Enclosing the natural occupation numbers of AlCl⁺

AlCl⁺ has a bond of 2.04 Å, with z pointing from Al to Cl. Ĥ is the Coulomb Hamiltonian of 9 electrons (20 more are frozen) in 8 orbitals: 7σ² 8σ² 3π⁴ 9σ¹ of Hartree–Fock (ROHF) in cc-pVTZ, and the 3 virtual combinations closest to the STO-3G space. Its rounded integrals define a finite-basis problem, not the continuum one. Energies are in mEh, with totals counted from E(ROHF) = −701.208 Eh. The spin-averaged Fock levels are 7σ −1308 (92% on Cl), 8σ −780 (75% on Cl), 3π −692 (95% on Cl), 9σ −455 (93% on Al), 4π −19 (95% on Al) and 10σ 195 (74% on Al). Percentages are uncertified weights of orbitals on atoms and, below, of vectors in excitations i → a of the ROHF determinant (only the largest are listed).

ψ is the lowest of 616 ²A₁ states (in C₂v), and n₁ ≥ … ≥ n₈ are the eigenvalues of its spin-summed one-electron density matrix. Given sharp floors L under its energy and β under the next level, bound them from the energies E and occupations of trial states φ: configuration interaction truncated by excitation rank. Bounds are rounded outwards. Widths are taken from the printed bounds; other table entries, intermediate steps and diagnostics use unrounded values.

As an exception, sums of occupations come from their rounded bounds. The margin (±) from Weyl's inequality is rounded up.

The second ²A₁ level (82% 8σ → 9σ), rounded down, is β = 201. A verified Cholesky factorization of Ĥ − β plus a rank-one term proves that only ψ lies below it (this step needs the whole matrix, and is not timed below). A converged Temple bound gives L ≈ −19.59843. By Eckart, the angle between φ and ψ has sin²θ ≤ (E − L)/(β − L). Half of any orbital's occupation is a probability, sin²α, and no measurement separates two states by more than their angle, so α moves by at most θ. By min–max this holds for each n_k.

CISD lies 0.82051 above L, so θ ≤ arcsin √(0.82051/220.598) ≈ 0.06103. Its n₆ = 0.0132 has α = 0.0813, so ψ's lies between 2 sin²(0.0813 − θ) and 2 sin²(0.0813 + θ), in [0.0008, 0.0403]. Its n₄ = 1.9813 has α = 1.4740, so ψ's lies between 2 sin²(1.4740 − θ) and 2 sin²(1.4740 + θ), in [1.950, 1.998]. Weyl's inequality with the trace distance gives only n₆ = 0.0132 ± 0.122, which does not even prove it positive. The last column divides by the uncertified true n₆ = 0.0143.
φ | dimension | ms to find φ | E − L | θ ≤ | true θ (uncertified) | n₄ of φ | of ψ | n₆ of φ | of ψ | width/n₆
ROHF | 1 | <0.1 | 19.6 | 0.303 | 0.16 | 2 | [1.822, 2] | 0 | [0, 0.178] | 12
CIS | 12 | 0.3 | 18.1 | 0.291 | 0.14 | 1.9978 | [1.798, 2] | 0.0022 | [0, 0.202] | 14
CISD | 79 | 0.9 | 0.821 | 0.0611 | 0.021 | 1.9813 | [1.950, 1.998] | 0.0132 | [0.0008, 0.0403] | 2.8
CISDT | 258 | 7 | 0.0220 | 0.0100 | 0.0028 | 1.9795 | [1.9753, 1.9834] | 0.0142 | [0.0110, 0.0178] | 0.48
CISDTQ | 478 | 26 | 0.00328 | 0.00386 | 0.00092 | 1.9795 | [1.9779, 1.9811] | 0.0142 | [0.0129, 0.0156] | 0.19
CISDTQ5 | 588 | 60 | 4.74×10⁻⁵ | 0.000464 | 9.1×10⁻⁵ | 1.9795 | [1.97933, 1.97971] | 0.0143 | [0.01409, 0.01442] | 0.023

With CISDTQ5's θ ≤ 0.000464:
occupation | φ's natural orbital | in φ | α | in ψ
n₁ | 95% 7σ | 1.99945 | 1.55414 | [1.999414, 1.999476]
n₂, n₃ | 100% 3π | 1.99363 | 1.51435 | [1.99352, 1.99374]
n₄ | 94% 8σ | 1.97952 | 1.46943 | [1.97933, 1.97971]
n₅ | 100% 9σ | 0.99996 | 0.78538 | [0.9990, 1.0009]
n₆ | 100% 10σ | 0.01425 | 0.08452 | [0.01409, 0.01442]
n₇, n₈ | 100% 4π | 0.00978 | 0.06997 | [0.00964, 0.00991]

The weak occupations, from n₆ on, add up to [0.03337, 0.03424], while 9 less the others gives [0.0324, 0.0353]. Between 0.02 and 1.98, a common rule for choosing active orbitals, lie n₄ to n₅, and provably no others. Lowering L by 0.1 would widen n₆ to [0.007, 0.023], by 1 to [0.0005, 0.0458] and by 10 to [0, 0.169].